Bottom of the lowest band, from local energies, in an orthorhombic lattice with space group Pbcm

A particle in the infinite continuum has H = −∇² + V, where

V = −0.4 C₁ − 0.4 C₂ − 0.3 C₃
C₁ = cos x
C₂ = sin x sin y
C₃ = sin x cos y sin z

The coordinates are the phases bᵢ·r of the cell's reciprocal basis, so ∇² = ∂x² + 1.5∂y² + 0.5∂z², with energies in units of ħ²b₁²/2m. Reciprocal vectors G = (h, j, l) have integer entries, and |G|² = h² + 1.5j² + 0.5l². Bound the least energy E₀, which is measured from V's mean.

Bounds are rounded outwards (lower ones down, upper ones up). Percentages come from the printed numbers.

Term by term V ≥ −(0.4×1 + 0.4×1 + 0.3×1) = −1.1, and subdividing the cell proves V ≥ v = −0.641. To improve on E₀ ≥ −0.641, write H = (∇ + ∇S)†·(∇ + ∇S) + ε, with S real and periodic. Here ε = V + ∇²S − |∇S|² is the local energy of exp(−S). The first term is nonnegative and annihilates exp(−S), so min ε ≤ E₀ ≤ max ε (Barta).

Build S from C₁, C₂ and C₃. Each symmetrized wave C below has −∇²C = tC, so its coefficient in ∇Cᵢ·∇Cⱼ is that in CᵢCⱼ times (tᵢ + tⱼ − t)/2.

wave | t | size at most
C₁ | 1 | 1
C₂ | 2.5 | 1
C₃ | 3 | 1
C₄ = cos 2z | 2 | 1
C₅ = cos 2x | 4 | 1
C₆ = sin 2x sin y | 5.5 | 1
C₇ = sin 2x cos y sin z | 6 | 1
C₈ = cos 2x cos 2z | 6 | 1
C₉ = cos 2y | 6 | 1
C₁₀ = sin 2y sin z | 6.5 | 1
C₁₁ = cos 2y cos 2z | 8 | 1
C₁₂ = cos 2x cos 2y | 10 | 1
C₁₃ = cos 2x sin 2y sin z | 10.5 | 1
C₁₄ = cos 2x cos 2y cos 2z | 12 | 1

C₁² = 1/2 + (1/2) C₅, so |∇C₁|² = 1/2 − (1/2) C₅
C₁C₂ = (1/2) C₆, so ∇C₁·∇C₂ = −(1/2) C₆
C₁C₃ = (1/2) C₇, so ∇C₁·∇C₃ = −(1/2) C₇
C₂² = 1/4 − (1/4) C₅ − (1/4) C₉ + (1/4) C₁₂, so |∇C₂|² = 5/8 − (1/8) C₅ + (1/8) C₉ − (5/8) C₁₂
C₂C₃ = (1/4) C₁₀ − (1/4) C₁₃, so ∇C₂·∇C₃ = −(1/8) C₁₀ + (5/8) C₁₃
C₃² = 1/8 − (1/8) C₄ − (1/8) C₅ + (1/8) C₈ + (1/8) C₉ − (1/8) C₁₁ − (1/8) C₁₂ + (1/8) C₁₄, so |∇C₃|² = 3/8 − (1/4) C₄ − (1/8) C₅ + (1/8) C₁₁ + (1/4) C₁₂ − (3/8) C₁₄

For S = s₁C₁ + s₂C₂ + s₃C₃, ε has mean −0.5 s₁² − 0.625 s₂² − 0.375 s₃², and its terms include C₁ times −0.4 − s₁, C₂ times −0.4 − 2.5 s₂ and C₃ times −0.3 − 3 s₃.

The coefficients −0.4, −0.16 and −0.1 would make ∇²S cancel V. Tuned for a term-by-term estimate, S = −0.37 C₁ − 0.16 C₂ − 0.1 C₃ gives
ε = −0.0882 − 0.03 C₁ + 0.0025 C₄ + 0.0729 C₅ + 0.0592 C₆ + 0.037 C₇ − 0.0032 C₉ + 0.004 C₁₀ − 0.00125 C₁₁ + 0.0135 C₁₂ − 0.02 C₁₃ + 0.00375 C₁₄.
The waves add up to at most 0.24730 in size, so E₀ ≥ −0.3355.

Tuned for the true minimum, S = −0.29 C₁ − 0.14 C₂ − 0.09 C₃ gives
ε = −0.0573375 − 0.11 C₁ − 0.05 C₂ − 0.03 C₃ + 0.002025 C₄ + 0.0455125 C₅ + 0.0406 C₆ + 0.0261 C₇ − 0.00245 C₉ + 0.00315 C₁₀ − 0.0010125 C₁₁ + 0.010225 C₁₂ − 0.01575 C₁₃ + 0.0030375 C₁₄.
At (π/2, π/2, π/2), ε ≈ −0.1463, and subdivision proves −0.1545 ≤ ε ≤ 0.125 everywhere.

Since min ε is concave in S, it can be maximized numerically, and then proved by subdivision. The listed waves join S in order of their terms' sizes in the last ε above. The shortfall is measured from the upper end of −0.09325 ≤ E₀ ≤ −0.09324, which Ritz's method and a Schur complement give in 577 fully symmetric functions (the ground state is positive, so it has that symmetry).

waves in S | rounded coefficients of C₁, C₂, C₃ | E₀ ≥ | relative shortfall | time
C₁, C₂ and C₃ | −0.29, −0.14, −0.090 | −0.1523 | 63% | 60 ms
+ C₅, C₆ | −0.35, −0.15, −0.095 | −0.1298 | 39% | 0.1 s
+ C₇, C₁₂, C₁₃ | −0.36, −0.15, −0.097 | −0.1103 | 18% | 0.3 s
+ C₄, C₈, C₉, C₁₀, C₁₁, C₁₄ | −0.36, −0.16, −0.098 | −0.1043 | 12% | 0.4 s
+ 14 more from the previous row's ε | −0.38, −0.16, −0.100 | −0.0946 | 1.5% | 0.8 s

Add one wave to C₁, C₂ and C₃ and optimize again, for six of the eleven others. C₅ with a rounded coefficient of 0.0060 gives E₀ ≥ −0.1415 (removing 18% of the shortfall) and C₁₃ with −0.00079 gives −0.1490 (5.6%). C₆, C₇, C₁₀ and C₁₂ each remove little or nothing.

Second-order perturbation theory gives −0.4²×(1/2)/1 − 0.4²×(1/4)/2.5 − 0.3²×(1/8)/3 ≈ −0.09975, which is provably too low, by about 7.0% of |E₀|.